Nine strictly correlated electrons in a power-law dot with an exponential core

In the continuous plane, nine electrons have a density ρ that is the sum of a part ∝ exp(−2r), holding 1, and a part ∝ (1 + r²/100)⁻⁴, holding 8. Pairs at distance d repel with w = 1/d − 1/√(d² + 4). V is the least mean repulsion of any plan, a joint distribution of the 9 positions with density ρ.

Bounds on V are rounded outwards (lower ones down, upper ones up), and percentages come from the printed numbers unless stated otherwise.

A first bound uses only ∫r²ρ = 1·1.5 + 8·50 = 401.5. As Σ_{i<j} d² = 9Σ|r_i|² − |Σr_i|², the mean d² of the 36 pairs is at most (1/4)·401.5 = 100.375, and since w is falling and convex in d², V is at least 36 times w at that d²: V ≥ 0.069.

Upper bounds. The mean number N(r) within r is 1, 2, … at r = 1.17, 2.21, 3.18, 4.12, 5.10, 6.22, 7.66, 10.0. Cut ρ into 1800 thin annuli of equal weight, deal them into 200 equally likely configurations, optimize each one's angles and rotate it at random. Placing electrons at N(r) = t, 1 + t, 2 + t, … for 0 < t < 1 gives V ≤ 0.48184, the zigzag t, 2 − t, 2 + t, 4 − t, 4 + t, … gives 0.44842, and annealing the deal gives 0.44466 (7 s).

Lower bounds. Suppose w ≥ g = u(r) + u(r′) + Σ_{l≤L} K_l(r, r′) cos lθ at all radii and mutual angles θ, where each kernel K_l is positive semidefinite. Summed over all pairs and self-pairs, its term is a sum of squared multipole moments, which average at least those of ρ (zero for l > 0). So V ≥ 8∫ρu + ½∬ρρK₀ − ½Σ∫ρK_l(r, r). A semidefinite program finds g in 18 radial splines, and interval arithmetic checks it everywhere, lowering it slightly where needed. Gaps to the best plan are relative to its repulsion:
L | unknowns | V ≥ | gap | time | g at r = r′ = 4.6
0 | 171 | 0.27552 | 38% | 5 s | 0.00248
1 | 342 | 0.40130 | 9.8% | 12 s | 0.00629 + 0.00548 cos θ
2 | 513 | 0.43461 | 2.3% | 15 s | 0.01088 + 0.01290 cos θ + 0.00449 cos 2θ
3 | 684 | 0.44313 | 0.34% | 14 s | 0.01415 + 0.01790 cos θ + 0.00783 cos 2θ + 0.00231 cos 3θ
4 | 855 | 0.44334 | 0.30% | 21 s | 0.01467 + 0.01860 cos θ + 0.00845 cos 2θ + 0.00272 cos 3θ + 0.00031 cos 4θ
6 | 1197 | 0.44344 | 0.27% | 28 s | 0.01465 + 0.01866 cos θ + 0.00846 cos 2θ + 0.00271 cos 3θ + 0.00026 cos 4θ + 0.00002 cos 5θ
8 | 1539 | 0.44360 | 0.24% | 38 s | 0.01465 + 0.01862 cos θ + 0.00828 cos 2θ + 0.00277 cos 3θ + 0.00025 cos 4θ + 0.00004 cos 5θ + 0.00001 cos 6θ + 0.00013 cos 7θ
12 | 2223 | 0.44361 | 0.24% | 73 s | 0.01463 + 0.01859 cos θ + 0.00824 cos 2θ + 0.00275 cos 3θ + 0.00024 cos 4θ + 0.00004 cos 5θ + 0.00001 cos 6θ + 0.00013 cos 7θ + 0.00001 cos 8θ
Terms of g under 0.000005 in size are left out.

So 0.44361 ≤ V ≤ 0.44466. What follows is uncertified. In the best plan, multipole fluctuations account for 11% of the unrounded gap (l = 0), 11% (l = 1), 7% (l = 2), 2% (l = 3), 3% (l = 4) and 4% (l = 5). The rest is any other l, w − g on the plan's pairs, and discretization.

The bound's derivative approximates the Kantorovich potential v = δV/δρ; a trap −v would balance the repulsion. The last three columns are averages over the best plan, for an electron at r and for the count within r:
r | N(r) | ρ | v − v(16) | outward force | distance to nearest neighbour | count's variance
0.37 | 0.20 | 0.38 | 0.455 | 0.072 | 2.5 | 0.16
0.77 | 0.60 | 0.21 | 0.417 | 0.11 | 2.2 | 0.24
1.7 | 1.51 | 0.089 | 0.298 | 0.13 | 2.4 | 0.27
2.5 | 2.29 | 0.064 | 0.209 | 0.092 | 2.8 | 0.34
3.4 | 3.23 | 0.050 | 0.143 | 0.057 | 3.3 | 0.26
4.2 | 4.08 | 0.040 | 0.104 | 0.040 | 3.7 | 0.62
5 | 4.90 | 0.031 | 0.0768 | 0.030 | 4.1 | 0.09
6 | 5.82 | 0.022 | 0.0526 | 0.020 | 4.9 | 0.82
7.1 | 6.65 | 0.015 | 0.0350 | 0.013 | 5.5 | 0.53
8.7 | 7.52 | 0.0080 | 0.0196 | 0.0072 | 6.5 | 0.28
12 | 8.45 | 0.0022 | 0.00560 | 0.0023 | 9.1 | 0.25
16 | 8.82 | 0.00048 | 0 | 0.00077 | 12 | 0.14

How closely the rounded series for g follow w at r = r′ = 4.6:
θ | w | L = 1 | L = 2 | L = 4 | L = 12
15° | 0.40408 | 0.01158 | 0.02723 | 0.04203 | 0.04176
30° | 0.09839 | 0.01104 | 0.02430 | 0.03485 | 0.03457
45° | 0.03707 | 0.01016 | 0.02000 | 0.02559 | 0.02566
60° | 0.01803 | 0.00903 | 0.01509 | 0.01687 | 0.01703
75° | 0.01040 | 0.00771 | 0.01033 | 0.01040 | 0.01039
90° | 0.00679 | 0.00629 | 0.00639 | 0.00653 | 0.00663
105° | 0.00487 | 0.00487 | 0.00365 | 0.00462 | 0.00483
120° | 0.00378 | 0.00355 | 0.00219 | 0.00371 | 0.00377
150° | 0.00275 | 0.00154 | 0.00195 | 0.00263 | 0.00266
180° | 0.00248 | 0.00081 | 0.00247 | 0.00211 | 0.00162

Each program's dual is a relaxed pair distribution. In any plan 9 + 2⟨Σ_{i<j} cos lθ⟩ is a mean square, but these distributions need to keep it nonnegative only for l ≤ L:
l | L = 1 | L = 2 | L = 4 | L = 12 | plan
1 | 0.2 | 0.4 | 0.5 | 0.6 | 0.7
2 | −52 | 1.1 | 0.5 | 0.5 | 1.0
3 | 27 | −34 | 5 | 5 | 5
4 | 55 | 35 | 3 | 4 | 1.5
5 | −15 | 4 | 23 | 21 | 14
6 | −20 | 29 | 15 | 11 | 5

Some of the plan's configurations, as radii and angles from the outermost, with their repulsion before rounding:
10 at 0°, 8.2 at 99°, 7.9 at 264°, 7.0 at 182°, 3.6 at 43°, 3.5 at 320°, 2.6 at 131°, 2.4 at 230°, 0.25 at 9°: repulsion 0.428
12 at 0°, 8.4 at 105°, 7.0 at 263°, 6.4 at 187°, 4.1 at 46°, 3.8 at 325°, 2.5 at 132°, 2.0 at 233°, 0.48 at 21°: repulsion 0.438
11 at 0°, 11 at 113°, 6.0 at 272°, 6.0 at 201°, 4.5 at 56°, 3.3 at 335°, 3.3 at 138°, 1.6 at 237°, 0.68 at 56°: repulsion 0.438
14 at 0°, 9.6 at 119°, 5.7 at 199°, 5.4 at 271°, 4.9 at 56°, 4.0 at 337°, 2.8 at 136°, 1.4 at 236°, 0.87 at 40°: repulsion 0.447
18 at 0°, 9.3 at 132°, 5.3 at 206°, 5.2 at 64°, 5.0 at 279°, 4.4 at 346°, 2.7 at 139°, 1.2 at 242°, 1.1 at 39°: repulsion 0.454